6 to 29 fermions held together by springs and a Gaussian core in two dimensions

N identical fermions move in the two-dimensional continuum at zero total momentum, with H = Σpᵢ²/2m + Σv(rᵢⱼ) over all pairs and v(r) = r² + 8 exp(−(r/0.5)²). Units are ħ = m = 1. They have two spin states. Bound the bottom E of the spectrum when these hold 3 + 3, 4 + 4, 10 + 10 or 15 + 14 particles.

Bounds are rounded outwards (lower ones down, upper ones up). Gaps come from the printed numbers.

Pairs. At zero total momentum H is the sum over pairs of ap² + v with a = 2/N (Hall–Post), so an even pair is above that operator's lowest even level, and an odd pair above its lowest odd one. Even pairs outnumber odd ones by at most Σ(column − row) over the Young diagram whose columns are the spin populations.
Stars. H is also half the sum, over each choice of a central particle, of the others moving independently around it in ap² + v with a = 1/(N − 1) (Lévy-Leblond). They must fill its levels by Pauli's rule. Let Fₙ be the sum of the lowest n states; labels such as 1p count the levels within a partial wave. A spin state with n particles then contributes [(N − n)Fₙ + nFₙ₋₁]/2.
Upper bounds come from determinants of oscillator orbitals, the lowest being exp(−r²/2s), filled in the order x, y, xx, xy, …. With Q quanta, their internal kinetic energy is (Q + (N − 1))/2s, and their potential energy is a sum of Talmi integrals Iₖ, the means of v in the densities r²ᵏ exp(−r²/2s). As v is convex in r², any tangent α + λr² lies below it, and that solvable problem bounds E from the same side (envelope theory).

N = 3 + 3. At a = 1/3 the even and odd levels are at least 2.378 and 2.786. The diagram gives −3, so at least 9 of the 15 pairs are odd, and E ≥ 6 × 2.378 + 9 × 2.786 ≥ 39.34. At a = 1/5 the lowest states are at or above 2.135 (1s) and 2.374 (1p ×2), so E ≥ 3 F₃ + 3 F₂ = 3 × 6.883 + 3 × 4.509 ≥ 34.17. The determinant has Q = 4 and ⟨H⟩ = 4.5/s + 5I₀ + 8I₁ + 2I₂. At s = 0.427, I₀, I₁, … ≈ 2.666, 2.118, 2.655, so ⟨H⟩ ≈ 10.539 + 35.584 and E ≤ 46.13. The tangent at r = 1.1 has α ≈ 0.3694 and λ ≈ 0.7470, so E ≥ 15α + 9√(12λ) ≥ 32.48.

N = 4 + 4. At a = 1/4 the even and odd levels are at least 2.236 and 2.538. The diagram gives −8, so at least 18 of the 28 pairs are odd, and E ≥ 10 × 2.236 + 18 × 2.538 ≥ 68.04. At a = 1/7 the lowest states are at or above 1.997 (1s), 2.164 (1p ×2) and 2.589 (1d ×2), so E ≥ 4 F₄ + 4 F₃ = 4 × 8.914 + 4 × 6.325 ≥ 60.95. The determinant has Q = 8 and ⟨H⟩ = 7.5/s + (489/64)I₀ + (255/16)I₁ − (37/32)I₂ + (63/16)I₃ + (105/64)I₄. At s = 0.369, I₀, I₁, … ≈ 2.762, 1.988, 2.344, 2.985, 3.698, so ⟨H⟩ ≈ 20.33 + 67.90 and E ≤ 88.23. The tangent at r = 1.11 has α ≈ 0.3433 and λ ≈ 0.7684, so E ≥ 28α + 15√(16λ) ≥ 62.20.

N = 10 + 10. At a = 1/10 the even and odd levels are at least 1.868 and 1.983. The diagram gives −80, so at least 135 of the 190 pairs are odd, and E ≥ 55 × 1.868 + 135 × 1.983 ≥ 370.4. At a = 1/19 the lowest states are at or above 1.676 (1s), 1.736 (1p ×2), 1.906 (1d ×2), 2.166 (1f ×2), 2.494 (1g ×2) and 2.722 (2s), so E ≥ 10 F₁₀ + 10 F₉ = 10 × 21.002 + 10 × 18.280 ≥ 392.8. The determinant has Q = 40 and ⟨H⟩ = 29.5/s + ⟨V⟩. At s = 0.246, ⟨H⟩ ≈ 119.92 + 458.45 and E ≤ 578.4. The tangent at r = 1.08 has α ≈ 0.42667 and λ ≈ 0.69876, so E ≥ 190α + 59√(40λ) ≥ 392.9.

N = 15 + 14. At a = 2/29 the even and odd levels are at least 1.751 and 1.829. The diagram gives −182, so at least 294 of the 406 pairs are odd, and E ≥ 112 × 1.751 + 294 × 1.829 ≥ 733.8. At a = 1/28 the lowest states are at or above 1.583 (1s), 1.624 (1p ×2), 1.741 (1d ×2), 1.925 (1f ×2), 2.164 (1g ×2), 2.445 (1h ×2), 2.461 (2s), 2.501 (2p ×2) and 2.616 (2d ×2), so E ≥ 7 F₁₅ + 15 F₁₄ + 7 F₁₃ = 7 × 31.460 + 15 × 28.844 + 7 × 26.343 ≥ 837.2. The determinant has Q = 76 and ⟨H⟩ = 52/s + ⟨V⟩. At s = 0.205, ⟨H⟩ ≈ 253.7 + 989.5 and E ≤ 1243.2. The tangent at r = 1.08 has α ≈ 0.4267 and λ ≈ 0.6988, so E ≥ 406α + 104√(58λ) ≥ 835.3.

Summary. The first bound puts every pair in the even level. The gap is between the best lower bound and the upper one, relative to the trial state's kinetic energy.
N | no Pauli rule | parity | stars | envelope | upper bound | gap
3 + 3 | 35.67 | 39.34 | 34.17 | 32.48 | 46.13 | 64% (parity)
4 + 4 | 62.60 | 68.04 | 60.95 | 62.20 | 88.23 | 99% (parity)
10 + 10 | 354.9 | 370.4 | 392.8 | 392.9 | 578.4 | 155% (envelope)
15 + 14 | 710.9 | 733.8 | 837.2 | 835.3 | 1243.2 | 160% (stars)